Power iteration with two-sided bounds for the quantum Fredrickson–Andersen model on an open chain of three sites

The bonds ⟨ij⟩ are 1–2, 2–3. Each site is 0 or 1 (excited, at energy δ), and at least one is excited. A site flips with amplitude −g times its number of excited neighbours. Enclose the lowest eigenvalue E₀ for
  (a) g = 2; δ = 1
  (b) g = 2; δ = 3
  (c) g = 1 on site 2 and 3 elsewhere; δ = 1 on site 2 and 3 elsewhere
  (d) g = 3; δ = 4

Bounds are rounded outwards (lower ones down, upper ones up). Percentages come from the rounded numbers as printed.

(a) No off-diagonal element is positive, so by Perron–Frobenius some ground state is nonnegative and has every symmetry. Up to the site permutation (1 3), the amplitudes (with their weights) are ψ₁ on 100 (2), ψ₂ on 010 (1), ψ₃ on 110 (2), ψ₄ on 101 (1), ψ₅ on 111 (1). The weight w counts the configurations that share an amplitude. H is symmetric for the squared norm Σ wψ², and ⟨H⟩ = Σ wψ(Hψ)/Σ wψ². On the amplitudes, H acts as
  (Hψ)₁ = ψ₁ − 2ψ₃
  (Hψ)₂ = ψ₂ − 4ψ₃
  (Hψ)₃ = −2ψ₁ − 2ψ₂ + 2ψ₃ − 2ψ₅
  (Hψ)₄ = 2ψ₄ − 4ψ₅
  (Hψ)₅ = −4ψ₃ − 4ψ₄ + 3ψ₅

For any positive ψ, E₀ lies between the least and the greatest ratio Hψ/ψ (Collatz–Wielandt), taken entry by entry. A well-chosen constant minus H amplifies the ground state, at least for the first few steps. Apply 9 − H repeatedly, removing common factors. Each row gives valid bounds, rounded outwards, with the first entry that sets each, and the best are kept:
ψ | Hψ | least ratio | greatest ratio
(1, 1, 1, 1, 1) | (−1, −3, −4, −2, −5) | −5.0000 (ψ₅) | −1.0000 (ψ₁)
(10, 12, 13, 11, 14) | (−16, −40, −46, −34, −54) | −3.8572 (ψ₅) | −1.6000 (ψ₁)
(106, 148, 163, 133, 180) | (−220, −504, −542, −454, −644) | −3.5778 (ψ₅) | −2.0754 (ψ₁)
The last ψ has ⟨H⟩ = (−46640 − 74592 − 176692 − 60382 − 115920)/(22472 + 21904 + 53138 + 17689 + 32400) ≤ −3.2128.

Hence −3.5778 ≤ E₀ ≤ −3.2128, a gap of 8.7% of the trial energy's depth below the best unsymmetrized configuration (at 1). Numerically (uncertified) E₀ ≈ −3.2749, so the lower bound has 83% of the slack.

(b) Now
  (Hψ)₁ = 3ψ₁ − 2ψ₃
  (Hψ)₂ = 3ψ₂ − 4ψ₃
  (Hψ)₃ = −2ψ₁ − 2ψ₂ + 6ψ₃ − 2ψ₅
  (Hψ)₄ = 6ψ₄ − 4ψ₅
  (Hψ)₅ = −4ψ₃ − 4ψ₄ + 9ψ₅

Apply 6 − H repeatedly:
ψ | Hψ | least ratio | greatest ratio
(1, 1, 1, 1, 1) | (1, −1, 0, 2, 1) | −1.0000 (ψ₂) | 2.0000 (ψ₄)
(5, 7, 6, 4, 5) | (3, −3, 2, 4, 5) | −0.4286 (ψ₂) | 1.0000 (ψ₄)
(27, 45, 34, 20, 25) | (13, −1, 10, 20, 9) | −0.0223 (ψ₂) | 1.0000 (ψ₄)
(149, 271, 194, 100, 141) | (59, 37, 42, 36, 93) | 0.1365 (ψ₂) | 0.6596 (ψ₅)
The last ψ has ⟨H⟩ = 60618/222996 ≤ 0.2719.

Hence 0.1365 ≤ E₀ ≤ 0.2719, a gap of 5.0% of the trial energy's depth below the best unsymmetrized configuration (at 3). Numerically E₀ ≈ 0.2656, so the lower bound has 95% of the slack.

(c) Now
  (Hψ)₁ = 3ψ₁ − ψ₃
  (Hψ)₂ = ψ₂ − 6ψ₃
  (Hψ)₃ = −ψ₁ − 3ψ₂ + 4ψ₃ − 3ψ₅
  (Hψ)₄ = 6ψ₄ − 2ψ₅
  (Hψ)₅ = −6ψ₃ − 2ψ₄ + 7ψ₅

Apply 6 − H repeatedly:
ψ | Hψ | least ratio | greatest ratio
(1, 1, 1, 1, 1) | (2, −5, −3, 4, −1) | −5.0000 (ψ₂) | 4.0000 (ψ₄)
(4, 11, 9, 2, 7) | (3, −43, −22, −2, −9) | −3.9091 (ψ₂) | 0.7500 (ψ₁)
(21, 109, 76, 14, 51) | (−13, −347, −197, −18, −127) | −3.1835 (ψ₂) | −0.6190 (ψ₁)
The last ψ has ⟨H⟩ = (−546 − 37823 − 29944 − 252 − 6477)/(882 + 11881 + 11552 + 196 + 2601) ≤ −2.7678.

Hence −3.1835 ≤ E₀ ≤ −2.7678, a gap of 11% of the trial energy's depth below the best unsymmetrized configuration (at 1). Numerically E₀ ≈ −2.8142, so the lower bound has 89% of the slack.

(d) Now
  (Hψ)₁ = 4ψ₁ − 3ψ₃
  (Hψ)₂ = 4ψ₂ − 6ψ₃
  (Hψ)₃ = −3ψ₁ − 3ψ₂ + 8ψ₃ − 3ψ₅
  (Hψ)₄ = 8ψ₄ − 6ψ₅
  (Hψ)₅ = −6ψ₃ − 6ψ₄ + 12ψ₅

Apply 9 − H repeatedly:
ψ | Hψ | least ratio | greatest ratio
(1, 1, 1, 1, 1) | (1, −2, −1, 2, 0) | −2.0000 (ψ₂) | 2.0000 (ψ₄)
(8, 11, 10, 7, 9) | (2, −16, −4, 2, 6) | −1.4546 (ψ₂) | 0.6667 (ψ₅)
(70, 115, 94, 61, 75) | (−2, −104, −28, 38, −30) | −0.9044 (ψ₂) | 0.6230 (ψ₄)
The last ψ has ⟨H⟩ = (−280 − 11960 − 5264 + 2318 − 2250)/(9800 + 13225 + 17672 + 3721 + 5625) ≤ −0.3484.

Hence −0.9044 ≤ E₀ ≤ −0.3484, a gap of 13% of the trial energy's depth below the best unsymmetrized configuration (at 4). Numerically E₀ ≈ −0.3839, so the lower bound has 94% of the slack.